Ranking 4 shapes of H₆⁵⁺

Shape I: Sites 1–6 are fixed at (0,0,1), (0,1,0), (1,0,2), (1,1,1), (1,2,2) and (2,2,1), in units of 2.2/√2.
Shape II: Sites 1–6 are fixed at (0,0,2), (0,1,1), (0,2,0), (1,0,1), (1,1,2) and (2,2,2), in units of 2.2/√2.
Shape III: Sites 1–6 are fixed at (0,1,1), (0,2,0), (1,0,1), (1,1,2), (2,0,0) and (2,2,2), in units of 2.2/√2.
Shape IV: Sites 1–6 are fixed at (0,1,1), (1,0,1), (1,1,0), (1,1,2), (1,2,1) and (2,1,1), in units of 2.2/√2.
Each site holds a proton. An electron in ℝ³ has H = −½Δ − Σ Zᵢ/rᵢ in atomic units, Zᵢ being the 6 charges and rᵢ its distances to them. How do I, II, III and IV rank by the ground energy E, and by E + U with the nuclear repulsion U?

Bounds are rounded outwards (lower ones down, upper ones up). Differences and the percentage come from the printed bounds.

First, each one's point group, its repulsion, and the upper bound from an atomic orbital exp(−Zᵢrᵢ) on the best site:
I (C₁): U = 8/2.2 + 1/√9.68 + 5/√14.52 + 1/4.4 is in [5.497208, 5.497209]. Site 4 feels the potential 5/2.2 ≈ 2.27, and gives E ≤ −2.68.
II (Cs): U = 8/2.2 + 4/√14.52 + 3/4.4 is in [5.367909, 5.367910]. Site 2 feels the potential 4/2.2 + 1/3.81 ≈ 2.08, and gives E ≤ −2.50.
III (C₃v): U = 6/2.2 + 6/√14.52 + 3/4.4 is in [4.983682, 4.983683]. Site 1 feels the potential 3/2.2 + 2/3.81 ≈ 1.89, and gives E ≤ −2.33.
IV (Oh): U = 12/2.2 + 3/√9.68 is in [6.418781, 6.418782]. Site 1 feels the potential 4/2.2 + 1/3.11 ≈ 2.14, and gives E ≤ −2.56.

By Lieb's monotonicity theorem, E can't fall if none of the 15 distances shrinks.
E(II) ≤ E(III): sending II's sites 1–6 to III's 2, 3, 5, 1, 4, 6 stretches R₁₂ from 2.2 to 3.81 and R₁₅ from 2.2 to 3.81.
E(IV) ≤ E(III): sending IV's sites 1–6 to III's 1, 2, 3, 6, 4, 5 stretches R₁₄ from 2.2 to 3.81, R₁₆ from 3.11 to 3.81, R₂₃ from 2.2 to 3.81, R₂₄ from 2.2 to 4.4, R₂₅ from 3.11 to 3.81, R₂₆ from 2.2 to 4.4 and 3 more.

Write E = −k²/2. Relative to −½Δ + k²/2, each k/rᵢ has the eigenvalue 1/n on the nth shell of Sturmians (hydrogen orbitals with exponent k) about its site. Raising these to 1/(N+1) past shell N can only strengthen the attraction, and dropping them only weaken it, so finite matrices enclose E (Birman–Schwinger). The table has these enclosures, and how many of the 6 pairs they order.
N | I | II | III | IV | by E | by E+U | time
2 | [−3.69, −1.68] | [−3.71, −1.73] | [−3.67, −1.54] | [−3.76, −2.01] | 0 | 0 | 0.1 s
4 | [−2.87, −2.59] | [−2.89, −2.52] | [−2.71, −2.32] | [−3.18, −3.05] | 3 | 3 | 0.1 s
6 | [−2.823, −2.783] | [−2.822, −2.764] | [−2.637, −2.577] | [−3.147, −3.118] | 5 | 6 | 0.3 s
8 | [−2.814, −2.796] | [−2.812, −2.791] | [−2.625, −2.601] | [−3.141, −3.127] | 5 | 6 | 1.3 s

N = 8 leaves open I/II in E. The ground state is invariant under its point group, and the same shells give a floor ρ under the second invariant level. So an invariant Gaussian trial function with variance σ² has Temple's E ≥ ⟨H⟩ − σ²/(ρ − ⟨H⟩).
I: 678 functions (42 s) give E ≤ ⟨H⟩ ≤ −2.807442 and σ² ≤ 5.03×10⁻⁵; with ρ = −2.37, E(I) ≥ −2.807442 − 5.03×10⁻⁵/0.437442 ≥ −2.80756.
II: 390 functions (18 s) give E ≤ ⟨H⟩ ≤ −2.8041316 and σ² ≤ 4.33×10⁻⁵; with ρ = −2.21, E(II) ≥ −2.8041316 − 4.33×10⁻⁵/0.5941316 ≥ −2.804205.

With the best bounds above, the differences in E are I − IV in [0.319, 0.334], II − I in [0.00323, 0.00343] and III − II in [0.179, 0.204]. So IV < I < II < III. The widest enclosure is 4.8% of the least difference between IV and III, 0.502. The single orbitals wrongly put I below IV. The differences in E + U are II − III in [0.181, 0.206], I − II in [0.12586, 0.12607] and IV − I in [0.588, 0.603]. So III < II < I < IV.